A particle in a convex quadrilateral

The vertices are A(0, 0), B(3, 0), C(4, 1) and D(0, 1). Bound the lowest eigenvalue λ of the continuum −∇² with hard walls.

Bounds are rounded outwards (lower ones down, upper ones up), and mean energies are rounded up. Gaps and errors come from the printed bounds.

Each side has a linear function d that vanishes on it, and a point's distance from it is d/|∇d|.

side | function | length | value at (3/2, 1/2) | length/distance
AB | d₁ = y | 3 | 1/2 | 6
BC | d₂ = y + 3 − x | √2 | 2 | 1
CD | d₃ = 1 − y | 4 | 1/2 | 8
DA | d₄ = x | 1 | 3/2 | 2/3

The area is S = 3.5, the perimeter P = 9.4142, and the last column adds up to Q = 15.667. As d₁ + d₃ = 1, the inradius is R ≤ 1/(1 + 1) ≤ 0.5000. With j = 2.4048255… the first zero of J₀, the classical inequalities for convex regions give:

name | inequality | bound
Hersch | λ ≥ (π/2R)² | 9.869
Makai | λ ≥ (πP/4S)² | 4.462
Faber–Krahn | λ ≥ πj²/S | 5.190
Pólya–Szegő | λ ≤ j²Q/2S | 12.95
Pólya | λ ≤ (πP/2S)² | 17.86

Next, |∇ψ|² = (∂yψ)² + (∂xψ)². The longest chords in these directions are 1×(0, 1) (between D and A) and 4×(1, 0) (between D and C). On a chord t×v, the squared derivative along v costs at least π²/t², so λ ≥ π²(1 + 1/16) ≥ 10.48.

Barta's bound is the infimum of −∇²φ/φ for a positive φ. With φ = d₁ d₃ d₄^0.5 that ratio is

0.25/d₄² + 2/(d₁d₃).

Exact Bernstein coefficients on 35 triangles show it to be at least 8. At (3.4996, 0.5), where d = (0.5, 0.0004, 0.5, 3.4996), it is 8.020. This bound is below Hersch's.

Crouzeix–Raviart elements prove λ₂ ≥ 13.2, so Temple's bound is mean − variance/(13.2 − mean). The trial states are d₁d₂d₃d₄ times a polynomial. The mean energy and variance below belong to the polynomial that is best for Temple, and Rayleigh's upper bound has its own.

degree | terms | mean | variance | Temple | Rayleigh | gap/Rayleigh | time
0 | 1 | 11.72 | 70.0 | no bound | 11.72 | – | 6 ms
1 | 3 | 10.93 | 10.96 | 6.10 | 10.92 | 44% | 5 ms
2 | 6 | 10.87 | 4.865 | 8.78 | 10.80 | 19% | 9 ms
4 | 15 | 11.20 | 1.163 | 10.61 | 10.76 | 1.4% | 20 ms
6 | 28 | 11.2366 | 1.06 | 10.696 | 10.753 | 0.53% | 30 ms
8 | 45 | 11.217 | 1.022 | 10.701 | 10.75061 | 0.46% | 40 ms

Lehmann–Goerisch with 356 quintic finite-element functions gives 10.74966 ≤ λ ≤ 10.74969. Measured from the latter, Temple's error at degree 8 is about 53 times Rayleigh's. At B, with 135.0°, ψ grows as r^1.33, but these polynomials as r².